A sum of squares for five Pauli strings on five qubits

Each site has a spin ½ with Pauli matrices X, Y, Z, and a string is a product of these. Enclose the lowest eigenvalue E₀ of
  (a) H = Z₃Z₅ − X₁X₃Z₄ + Z₁X₃X₅ − Z₂Z₃Y₄ − Z₂Y₃X₅
  (b) H = Z₃Z₅ + 4X₁X₃Z₄ − 2Z₁X₃X₅ + 2Z₂Z₃Y₄ − Z₂Y₃X₅
  (c) H = 2Z₃Z₅ − X₁X₃Z₄ − 2Z₁X₃X₅ − Z₂Z₃Y₄ − Z₂Y₃X₅

Bounds are rounded outwards (lower ones down, upper ones up). Unless stated otherwise, percentages come from the rounded numbers as printed.

(a) Giving each term its own lowest eigenvalue, E₀ ≥ −5. The aim is to write the energy as a constant plus squares A†A, whose means cannot be negative. In A†A, two strings with real coefficients leave a cross term only if they commute, and a relative factor i reverses that. Take
  A₁ = 1 + Z₃Z₅ − Z₂Z₃Y₄ − Z₂Y₄Z₅
    A₁² = 4 + 4Z₃Z₅ − 4Z₂Z₃Y₄ − 4Z₂Y₄Z₅
  A₂ = Z₃Z₅ + 2Z₂Z₃Y₄ + iX₃Y₄X₅ + iZ₁Z₂Y₃Y₄X₅ + X₁Z₂Y₃X₄
    A₂†A₂ = 8 + 4Z₂Y₄Z₅ − 4Z₂Y₃X₅ + 4Z₁X₃X₅ − 4X₁X₃Z₄
Let W = A₁² + A₂†A₂, and compare it with the energy term by term:
operator | coefficient in W | in 4H
Z₃Z₅ | 4 | 4
X₁X₃Z₄ | −4 | −4
Z₁X₃X₅ | 4 | 4
Z₂Z₃Y₄ | −4 | −4
Z₂Y₃X₅ | −4 | −4
Z₂Y₄Z₅ | −4 + 4 = 0 | 0
1 | 4 + 8 = 12 | 0
So 4H = W − 12. As ⟨W⟩ ≥ 0, E₀ ≥ −3.

For an upper bound, start from the uniform mixture with Z₂Y₃X₅ = 1, Z₃Z₅ = −1. With c = cos θ and s = sin θ, U = exp(iθG/2) has U†PU = cP + i·sPG if P anticommutes with G. Apply U in turn for
  G = X₃Y₄X₅, c₁ = 21/29, s₁ = −20/29
  G = Z₁Z₂Z₃, c₂ = 21/29, s₂ = −20/29
  G = X₁Y₃Z₄Z₅, c₃ = 15/17, s₃ = 8/17
Only products of the fixed strings have nonzero means in the starting state, so ⟨Z₃Z₅⟩ = −c₃ = −15/17, ⟨X₁X₃Z₄⟩ = s₃ = 8/17, ⟨Z₁X₃X₅⟩ = c₁s₂c₃ = −6300/14297, ⟨Z₂Z₃Y₄⟩ = −s₁ = 20/29, ⟨Z₂Y₃X₅⟩ = c₁c₂c₃ = 6615/14297. This gives ⟨H⟩ = −15/17 − 8/17 − 6300/14297 − 20/29 − 6615/14297 ≤ −2.9459.

Hence −3 ≤ E₀ ≤ −2.9459, a gap of 1.8% of the trial energy's depth below the spectrum's mean (at 0). Numerically (uncertified) E₀ ≈ −3.0000, so the upper bound has all of the slack.

(b) Term by term, E₀ ≥ −10. Take
  A₁ = 2 − 6Z₁X₃X₅ + iZ₁Z₂Z₃ − 4iY₁Z₄X₅ + Z₁Y₃Y₅ + 2iZ₁Z₂Y₃Y₄X₅
    A₁†A₁ = 62 − 24Z₁X₃X₅ + 4Z₁Y₃Y₅ − 12Z₂Y₃X₅ + 48X₁X₃Z₄ + 12Z₃Z₅ + 24Z₂Z₃Y₄ − 2Z₂X₃Y₅ − 16X₁Z₂Y₃X₄ + 4Z₂Y₄Z₅
  A₂ = 10 − 2Z₂Y₄Z₅ + Z₂X₃Y₅ − 2Z₁Y₃Y₅ + 8X₁Z₂Y₃X₄
    A₂² = 173 − 40Z₂Y₄Z₅ + 20Z₂X₃Y₅ − 40Z₁Y₃Y₅ + 160X₁Z₂Y₃X₄
Let W = 10A₁†A₁ + A₂²:
operator | in W | in 120H
Z₃Z₅ | 10·12 = 120 | 120
X₁X₃Z₄ | 10·48 = 480 | 480
Z₁X₃X₅ | 10·(−24) = −240 | −240
Z₂Z₃Y₄ | 10·24 = 240 | 240
Z₂Y₃X₅ | 10·(−12) = −120 | −120
Z₁Y₃Y₅ | 10·4 − 40 = 0 | 0
Z₂X₃Y₅ | 10·(−2) + 20 = 0 | 0
X₁Z₂Y₃X₄ | 10·(−16) + 160 = 0 | 0
Z₂Y₄Z₅ | 10·4 − 40 = 0 | 0
1 | 10·62 + 173 = 793 | 0
So 120H = W − 793. Thus E₀ ≥ −793/120 ≥ −6.6084.

For an upper bound, start from the uniform mixture with X₁X₃Z₄ = Z₂Z₃Y₄ = −1. Apply U in turn for
  G = Y₁Z₄X₅, c₁ = 24/25, s₁ = −7/25
  G = X₁Y₃Z₄Z₅, c₂ = 40/41, s₂ = 9/41
  G = X₃Y₄X₅, c₃ = 40/41, s₃ = −9/41
Then ⟨Z₃Z₅⟩ = −c₁s₂ = −216/1025, ⟨X₁X₃Z₄⟩ = −c₁c₂c₃ = −1536/1681, ⟨Z₁X₃X₅⟩ = −s₁c₂ = 56/205, ⟨Z₂Z₃Y₄⟩ = −c₁c₃ = −192/205, ⟨Z₂Y₃X₅⟩ = −c₁s₃ = 216/1025. This gives ⟨H⟩ = −216/1025 + 4·(−1536/1681) − 2·(56/205) + 2·(−192/205) − 216/1025 ≤ −6.4959.

Hence −6.6084 ≤ E₀ ≤ −6.4959, a gap of 1.7% of the trial energy's depth below the spectrum's mean (at 0). Numerically E₀ ≈ −6.5641, so the upper bound has 61% of the slack. Of the unrounded lower bound's slack in the ground state, in shares rounded to add up, the squares in turn hold 60%, 40%.

(c) Term by term, E₀ ≥ −7. Take
  A₁ = 8 + 9Z₃Z₅ − 2iX₁Y₃Z₄Z₅ + X₁Z₂Y₃X₄
    A₁†A₁ = 150 + 144Z₃Z₅ + 16X₁Z₂Y₃X₄ − 36X₁X₃Z₄ − 4Z₂Y₄Z₅
  A₂ = 9Z₃Z₅ − 2iX₁Y₃Z₄Z₅ − 4Z₂Y₄Z₅ − 4Z₂X₃Y₅ + 8Z₁Y₃Y₅ − X₁Z₂Y₃X₄
    A₂†A₂ = 182 − 36X₁X₃Z₄ − 72Z₂Z₃Y₄ − 72Z₂Y₃X₅ − 144Z₁X₃X₅ − 16X₁Z₂Y₃X₄ + 4Z₂Y₄Z₅
Let W = A₁†A₁ + A₂†A₂:
operator | in W | in 72H
Z₃Z₅ | 144 | 144
X₁X₃Z₄ | −36 − 36 = −72 | −72
Z₁X₃X₅ | −144 | −144
Z₂Z₃Y₄ | −72 | −72
Z₂Y₃X₅ | −72 | −72
X₁Z₂Y₃X₄ | 16 − 16 = 0 | 0
Z₂Y₄Z₅ | −4 + 4 = 0 | 0
1 | 150 + 182 = 332 | 0
So 72H = W − 332. Thus E₀ ≥ −83/18 ≥ −4.6112.

For an upper bound, start from the uniform mixture with Z₁X₃X₅ = 1, Z₃Z₅ = −1. Apply U in turn for
  G = Z₁Z₂Z₃, c₁ = 15/17, s₁ = −8/17
  G = Z₁Z₂Y₃Y₄X₅, c₂ = 15/17, s₂ = 8/17
  G = X₁Y₃Z₄Z₅, c₃ = 40/41, s₃ = 9/41
Then ⟨Z₃Z₅⟩ = −c₃ = −40/41, ⟨X₁X₃Z₄⟩ = s₃ = 9/41, ⟨Z₁X₃X₅⟩ = c₁c₂c₃ = 9000/11849, ⟨Z₂Z₃Y₄⟩ = c₁s₂ = 120/289, ⟨Z₂Y₃X₅⟩ = −s₁c₃ = 320/697. This gives ⟨H⟩ = 2·(−40/41) − 9/41 − 2·(9000/11849) − 120/289 − 320/697 ≤ −4.5641.

Hence −4.6112 ≤ E₀ ≤ −4.5641, a gap of 1.0% of the trial energy's depth below the spectrum's mean (at 0). Numerically E₀ ≈ −4.5826, so the lower bound has 61% of the slack. The squares hold 35%, 65%.